Casimir bounds for Fe₁₃ as a 13-site fragment of the triangular lattice

Sites 1, 3, 5, 6, 8, 9, 11, 13 are Fe³⁺ (s = 5/2); sites 2, 4, 7, 10, 12 are Fe²⁺ (s = 2). H = Σ J Sᵢ·Sⱼ over 26 bonds (model values, cm⁻¹):
J = 50 on 1–3, 3–6, 5–8, 6–9, 8–11, 11–13
J = 20 on 1–2, 2–5, 3–4, 3–7, 4–8, 6–7, 6–10, 7–8, 7–11, 9–12, 10–11, 12–13
J = 10 on 1–4, 4–5, 9–10, 10–13
J = 6 on 2–4, 4–7, 7–10, 10–12
Bound E₀, the lowest of its 5.2×10⁹ energies, by splitting H into solvable pieces.

Bounds, including those in the coupled state's steps, are rounded outwards (lower ones down, upper ones up). Gaps, the slack and its shares come from the printed numbers.

If H is a sum of pieces, E₀ is at least the sum of their lowest eigenvalues. S(A) sums the spins on the sites A, so S(A)² = Σ s(s+1) + 2Σ Sᵢ·Sⱼ. Two such spins of sizes a and b, coupled to c (written a ⊗ b → c), have S(A)·S(B) = [c(c+1) − a(a+1) − b(b+1)]/2. Images are under the 4 symmetries generated by (1 5)(3 8)(6 11)(9 13) and (1 9)(2 12)(3 6)(4 10)(5 13)(8 11).

Minimizing each bond, E₀ ≥ −12×20×2×(5/2 + 1) − 6×50×(5/2)×(5/2 + 1) − 4×10×2×(5/2 + 1) − 4×6×2×(2 + 1) = −4729. That would need S₄·S(1,2,3,5,7,8) = −4×7 − 2×6 = −40, below its minimum −30.

A star is a site with some of its neighbours. A linear program shares the couplings among stars:
  19 S₃·S(1,4,6,7) ≥ −19×(5/2)×(9 + 1) = −475; likewise S₆·S(3,7,9,10), S₈·S(4,5,7,11) and S₁₁·S(7,8,10,13)
  6 S₄·S(1,2,5,7) ≥ −6×2×(9 + 1) = −120; likewise S₁₀·S(7,9,12,13)
  S₃·S(1,4,7) ≥ −(5/2)×(13/2 + 1) = −18.75; likewise S₆·S(7,9,10), S₈·S(4,5,7) and S₁₁·S(7,10,13)
  20 S₁·S(2,3) ≥ −20×(5/2)×(9/2 + 1) = −275; likewise S₅·S(2,8), S₉·S(6,12) and S₁₃·S(11,12)
  4 S₁·S(3,4) ≥ −4×(5/2)×(9/2 + 1) = −55; likewise S₅·S(4,8), S₉·S(6,10) and S₁₃·S(10,11)
  6 S₃·S(1,6) ≥ −6×(5/2)×(5 + 1) = −90; likewise S₆·S(3,9), S₈·S(5,11) and S₁₁·S(8,13)
Pairs in several pieces get their full J: 20 + 19 + 6 + 4 + 1 = 50 on 1–3; 6 + 4 = 10 on 1–4; 19 + 1 = 20 on 3–4, 3–7; 2×19 + 2×6 = 50 on 3–6 (and pairs equivalent by symmetry). So E₀ ≥ −4×475 − 2×120 − 4×18.75 − 4×275 − 4×55 − 4×90 = −3895. No weights do better: ⟨Sᵢ·Sⱼ⟩ = −5 on 1–2, 1–4, 3–4, 3–7; −8.75 on 1–3; −6 on 2–4; −6.25 on 3–6; −4 on 4–7 (and images) obeys all such inequalities at this energy. But it makes S(1,3,4)² = 23.5 + 2×(−8.75 − 2×5) = −14, below its minimum 0.

Adding triangles:
  7 S₃·S(1,4,6) ≥ −7×(5/2)×(7 + 1) = −140; likewise S₆·S(3,9,10), S₈·S(4,5,11) and S₁₁·S(8,10,13)
  20 S₁·S(2,3) ≥ −20×(5/2)×(9/2 + 1) = −275; likewise S₅·S(2,8), S₉·S(6,12) and S₁₃·S(11,12)
  5 S(1,3,4)² ≥ 0; likewise S(4,5,8)², S(6,9,10)² and S(10,11,13)²
  9.5 S₃·S(1,6) ≥ −9.5×(5/2)×(5 + 1) = −142.5; likewise S₆·S(3,9), S₈·S(5,11) and S₁₁·S(8,13)
  1.5 S(3,4,7)² ≥ 1.5×(1/2)×(3/2) = 1.125; likewise S(4,7,8)², S(6,7,10)² and S(7,10,11)²
  8.5 S(3,6,7)² ≥ 0; likewise S(7,8,11)²
  3.5 S₁·S₃ ≥ −3.5×(5/2)×(5/2 + 1) = −30.625; likewise S₅·S₈, S₆·S₉ and S₁₁·S₁₃
  6 S₂·S₄ ≥ −6×2×(2 + 1) = −36; likewise S₁₀·S₁₂
Pairs in several pieces get their full J: 20 + 10 + 9.5 + 7 + 3.5 = 50 on 1–3; 10 + 7 + 3 = 20 on 3–4; 17 + 2×9.5 + 2×7 = 50 on 3–6; 17 + 3 = 20 on 3–7; 2×3 = 6 on 4–7 (and pairs equivalent by symmetry). Subtract the squares' s(s+1) terms, 80×8.75 + 49×6 = 994. So E₀ ≥ −4×140 − 4×275 − 4×142.5 + 4×1.125 − 4×30.625 − 2×36 − 994 = −3414. Bicliques such as S(1,4)·S(2,3) gain nothing.

S(A)², S(B)² and S(A)·S(B) commute, so mixed pieces are solvable too, bonded or not:
  15.6 S₃·S(1,4,6,7) + 2.45 S(1,4,6,7)² is least at 5/2 ⊗ 7 → 9/2: 15.6×(−20) + 2.45×56 = −174.8 [4 images]
  −1.9 S(1,4)·S(6,7) + 0.45 S(1,4)² + 1.25 S(6,7)² is least at 9/2 ⊗ 5/2 → 7: −1.9×11.25 + 0.45×24.75 + 1.25×8.75 = 0.7 [4 images]
  6 S₂·S(1,4,5) + 0.85 S(1,4,5)² is least at 2 ⊗ 7 → 5: 6×(−16) + 0.85×56 = −48.4 [2 images]
  14 S₁·S(2,3) ≥ −14×(5/2)×(9/2 + 1) = −192.5; likewise S₅·S(2,8), S₉·S(6,12) and S₁₃·S(11,12)
  4.4 S₃·S(1,4) + 1.25 S(1,4)² is least at 5/2 ⊗ 7/2 → 1: 4.4×(−11.25) + 1.25×15.75 = −29.8125 [4 images]
  9.4 S₃·S(1,6) − 1.5 S(1,6)² is least at 5/2 ⊗ 5 → 5/2: 9.4×(−15) − 1.5×30 = −186 [4 images]
  −3 S₇·S(1,3) + 3.3 S(1,3)² is least at 2 ⊗ 0 → 2: −3×0 + 3.3×0 = 0 [4 images]
  −1.7 S₁·S₅ ≥ −1.7×(5/2)×(5/2) = −10.625; likewise S₉·S₁₃
  −3 S₃·S₁₀ ≥ −3×(5/2)×2 = −15; likewise S₄·S₆, S₄·S₁₁ and S₈·S₁₀
Pairs in several pieces get their full J: 14 + 6 = 20 on 1–2; 15.6 + 14 + 9.4 + 6.6 + 4.4 = 50 on 1–3; 4.9 + 2.5 + 1.7 + 0.9 = 10 on 1–4; 1.7 − 1.7 = 0 on 1–5; 4.9 − 1.9 − 3 = 0 on 1–6, 1–7, 3–10; 15.6 + 4.4 = 20 on 3–4; 2×15.6 + 2×9.4 = 50 on 3–6; 15.6 + 4.9 + 2.5 − 3 = 20 on 3–7; 2×4.9 − 2×1.9 = 6 on 4–7 (and pairs equivalent by symmetry). Subtract the squares' s(s+1) terms, 49.2×8.75 + 33.1×6 = 629.1. So E₀ ≥ −4×174.8 + 4×0.7 − 2×48.4 − 4×192.5 − 4×29.8125 − 4×186 − 2×10.625 − 4×15 − 629.1 = −3136.8.

Any state's mean energy bounds E₀ from above. A collinear state with 2, 3, 8, 9, 10, 13 down frustrates 1–4, 4–5, 4–7, 6–7, 7–11, 9–10, 10–13 and gives −6×312.5 − 10×100 − 3×24 + 24 + 4×50 + 2×100 = −2523. In a coupled state Sᵢ acts as gᵢS(A) (projection theorem), with g = 1 at first. Joining A to B adds the energy K times the product S(A)·S(B), where K = Σ J gᵢgⱼ over the bonds between them:
  Align S(4,6,12) to 13/2: g = 4/13 for s = 2 and 5/13 for s = 5/2.
  Align S(8,10,13) to 7: g = 2/7 for s = 2 and 5/14 for s = 5/2, inner bonds 10×5 = 50.
  S(8,10,13) with S₁₁, 7 ⊗ 5/2 → 9/2: product (24.75 − 56 − 8.75)/2 = −20, K = 2×50×(5/14) + 20×(2/7) = 290/7, energy −5800/7; g scales by (56 − 20)/24.75 = 16/11 and −5/11.
  S₂ with S(8,10,11,13), 2 ⊗ 9/2 → 13/2: product (48.75 − 6 − 24.75)/2 = 9, K = 0, energy 0; g scales by (6 + 9)/48.75 = 4/13 and 9/13.
  S(2,8,10,11,13) with S₅, 13/2 ⊗ 5/2 → 4: product (20 − 48.75 − 8.75)/2 = −18.75, K = 20×(4/13) + 50×(360/1001) > 24.1358, energy < −452.54; g scales by (48.75 − 18.75)/20 = 3/2 and −1/2.
  S(2,5,8,10,11,13) with S₃, 4 ⊗ 5/2 → 13/2: product (48.75 − 20 − 8.75)/2 = 10, K = 0, energy 0; g scales by (20 + 10)/48.75 = 8/13 and 5/13.
  S(4,6,12) with S₉, 13/2 ⊗ 5/2 → 4: product (20 − 48.75 − 8.75)/2 = −18.75, K = 50×(5/13) + 20×(4/13) = 330/13, energy −12375/26; g scales by (48.75 − 18.75)/20 = 3/2 and −1/2.
  S₁ with S(4,6,9,12), 5/2 ⊗ 4 → 13/2: product (48.75 − 8.75 − 20)/2 = 10, K = 10×(6/13) = 60/13, energy 600/13; g scales by (8.75 + 10)/48.75 = 5/13 and 8/13.
  S(1,4,6,9,12) with S(2,3,5,8,10,11,13), 13/2 ⊗ 13/2 → 1: product (2 − 48.75 − 48.75)/2 = −47.75, K > 23.4963, energy < −1121.94; g scales by 1/2 and 1/2.
  S(1…6,8…13) with S₇, 1 ⊗ 2 → 1: product (2 − 2 − 6)/2 = −3, K = 20×(5/26) + 6×(24/169) + 20×(30/169) + 20×(2160/13013) + 6×(1728/13013) + 20×(−270/1859) > 9.460, energy < −28.38.
So E₀ ≤ 50 − 5800/7 − 452.54 − 12375/26 + 600/13 − 1121.94 − 28.38 < −2811.2, with S = 1.

method | certified E₀ | relative gap to −2931.6
26 bonds | ≥ −4729.0 | 61%
+ 239 stars | ≥ −3895.0 | 33%
+ 14 triangles | ≥ −3414.0 | 16%
+ 16 bicliques | ≥ −3414.0 | 16%
32 pieces as above | ≥ −3136.8 | 7.0%
best mixed pieces found on pairs, ≤ 6 connected sites, stars or bicliques (0.7 s) | ≥ −3125.3 | 6.6%
SDP, ⟨O†O⟩ ≥ 0 for O linear in the spins (26 moments, <0.1 s) | ≥ −3611.4 | 23%
SDP, O quadratic (859 moments, 2 s) | ≥ −2946.1 | 0.49%
collinear | ≤ −2523.0 | 14%
coupled | ≤ −2811.2 | 4.1%
matrix-product state (80 multiplets kept, S = 1, 8 s) | ≤ −2931.6 | 0

Uncertified ⟨Sᵢ·Sⱼ⟩, averaged over images, in the matrix-product state (coupled state in brackets): −5.59 (−5.31) on 1–2, −7.48 (−7.04) on 1–3, 4.52 (4.42) on 1–4, −3.97 (−3.73) on 2–4, −4.91 (−4.98) on 3–4, −6.48 (−6.83) on 3–6, −0.88 (−0.29) on 3–7, −0.80 (−0.41) on 4–7. The last split's slack, −2931.6 + 3136.8 = 205.2, divides among its pieces by how far their means in that state (from unrounded correlations) exceed their minima:
piece | mean | minimum | share with images
9.4 S₃·S(1,6) − 1.5 S(1,6)² | −174 | −186 | 23%
14 S₁·S(2,3) | −183.0 | −192.5 | 19%
−3 S₇·S(1,3) + 3.3 S(1,3)² | 8.4 | 0 | 16%
15.6 S₃·S(1,4,6,7) + 2.45 S(1,4,6,7)² | −167.7 | −174.8 | 14%
−1.9 S(1,4)·S(6,7) + 0.45 S(1,4)² + 1.25 S(6,7)² | 7.4 | 0.7 | 13%
4.4 S₃·S(1,4) + 1.25 S(1,4)² | −24.8 | −29.8125 | 10%
−3 S₃·S₁₀ | −13.9 | −15 | 2%
6 S₂·S(1,4,5) + 0.85 S(1,4,5)² | −46.5 | −48.4 | 2%
−1.7 S₁·S₅ | −9.2 | −10.625 | 1%